Closed-form bounds for a benzenoid C₂₅H₁₅ radical of six rings in the Hubbard model

The molecule is C₂₅H₁₅, with the SMILES [CH]1C=CC=C2C=CC3=CC4=CC5=CC=CC6=CC=CC(=C65)C4=CC3=C12. Its 25 carbons, numbered in that order, have one π orbital each, and the 30 bonds are 1–2–…–21, 22–23–24–25, 1–25, 5–25, 8–24, 10–22, 12–21, 16–21 and 20–22. The Hamiltonian is H = −t Σ hᵢⱼ + U Σ nᵢ↑nᵢ↓, where hᵢⱼ = Σσ (c†ᵢσ cⱼσ + h.c.) hops along a bond. Here t = 1 and U = 6, so energies are in units of t.

We bracket E₀, the lowest energy of this finite lattice model with 25 π electrons, from the bond graph and its spectrum. Working figures are rounded, while bounds come from interval arithmetic.

Bounds are rounded outwards (lower ones down, upper ones up), and working figures to the nearest. Gaps and percentages come from the printed bounds.

The graph is bipartite, with the 13 atoms 1, 3, 5, 7, 9, 11, 13, 15, 17, 19, 21, 22 and 24 on one sublattice and 12 on the other, so by Lieb's theorem the ground state has spin 1/2. Its adjacency matrix A has one zero eigenvalue, and the others are ±x, where y = x² solves y¹² − 30y¹¹ + 390y¹⁰ − … + 873 = 0. So x = 2.5631, 2.3755, 2.0187, 1.7604, 1.6718, 1.4332, 1.2911, 1.1210, 1 (twice), 0.7531 and 0.5228. Dropping the repulsion gives E₀ ≥ −2Σx ≥ −35.022.

Langer and Mattis's bound splits H − 37.5 by spin, into two copies of Tσ + 1.5Σsᵢ(nᵢσ − ½), where Tσ is one spin's hopping and sᵢ = 2nᵢ,−σ − 1 = ±1 is conserved. With s the diagonal matrix of those signs, each is at least −½tr√(A² + 2.25 − 1.5(As + sA)). Changing sign on one sublattice reverses only the last term, so by concavity it can be dropped:
E₀ ≥ 37.5 − tr√(A² + 2.25) ≈ 37.5 − 2(2.9698 + 2.8094 + 2.5150 + 2.3128 + 2.2461 + 2.0746 + 1.9791 + 1.8726 + 2×1.8028 + 1.6784 + 1.5885) − 1.5 = −15.3038, and the certified bound is E₀ ≥ −15.304.

Counting closed walks avoids the eigenvalues. From tr A² = 60, Jensen's inequality gives E₀ ≥ 37.5 − 25√(12/5 + 2.25) ≥ −16.410. The graph has 30 bonds, 45 two-bond paths, 68 three-bond paths, 10 three-armed stars and six 6-cycles, so tr A⁴ = 2×30 + 4×45 = 240 and tr A⁶ = 2×30 + 12×45 + 6×68 + 12×10 + 12×6 = 1200. The Gauss rule with these moments of y = x² has nodes at the roots of 2y² − 13y + 12, 1.114 and 5.386, with weights 17.474 and 7.526. It can only overestimate √(y + 2.25), whose fourth derivative is negative, so E₀ ≥ −15.347, which recovers 96% of the 1.106 that Jensen lost.

For upper bounds, let the two spins fill the negative levels of −A with opposite staggered potentials ±Δ. At Δ = 2.6, with ω = √(x² + Δ²), each eigenvalue ±x contributes −x²/ω to the hopping energy and Δ/ω to the total staggered moment.

x | eigenvalues | ω | x²/ω | Δ/ω
2.5631 | 2 | 3.6510 | 1.7994 | 0.7121
2.3755 | 2 | 3.5218 | 1.6023 | 0.7383
2.0187 | 2 | 3.2917 | 1.2380 | 0.7899
1.7604 | 2 | 3.1399 | 0.9870 | 0.8281
1.6718 | 2 | 3.0911 | 0.9042 | 0.8411
1.4332 | 2 | 2.9688 | 0.6919 | 0.8758
1.2911 | 2 | 2.9029 | 0.5742 | 0.8957
1.1210 | 2 | 2.8314 | 0.4438 | 0.9183
1.0000 | 4 | 2.7857 | 0.3590 | 0.9333
0.7531 | 2 | 2.7069 | 0.2095 | 0.9605
0.5228 | 2 | 2.6520 | 0.1031 | 0.9804
0.0000 | 1 | 2.6000 | 0.0000 | 1.0000

The hopping energy is −18.5428, and the moment per atom is m = 0.87254. Each atom's double occupancy is (1 − mᵢ²)/4, and uneven moments only lower the total, so this spin-density wave's repulsion is at most 37.5(1 − m²) ≈ 8.9503, and E₀ ≤ −9.592. A self-consistent unrestricted determinant reaches −9.611, with |n↑ − n↓| = 0.89 (1, 2, 3, 4, 6, 7, 9, 11, 13, 14, 15, 17, 18, 19, 23), 0.85 (21) and 0.84 (5, 8, 10, 12, 16, 20, 22, 24, 25) on the atoms in brackets.

A product of singlets puts the six-electron ground state on the hexagons {1, 2, 3, 4, 5, 25}, {8, 9, 10, 22, 23, 24} and {12, 13, 14, 15, 16, 21} (at most −2.6485 each) and the two-electron one on 6–7, 17–18 and 19–20 (3 − √13 = −0.6056 each), and leaves one electron on atom 11. The other nine bonds average to zero, so E₀ ≤ −9.762.

With the product of singlets, −15.304 ≤ E₀ ≤ −9.762, a gap of 57% of that state's binding energy from separate atoms. Redoing the closed-form constructions at other U gives:

U | E₀ ≥ | ≤ spin-density wave | ≤ product of singlets | gap to the best of these
0.5 | −32.179 | −31.901 | −27.122 | 0.87%
1 | −29.640 | −28.786 | −24.487 | 3.0%
2 | −25.375 | −22.619 | −19.936 | 12%
4 | −19.292 | −13.744 | −13.491 | 40%
8 | −12.559 | −7.321 | −7.560 | 66%
16 | −7.092 | −3.726 | −3.919 | 81%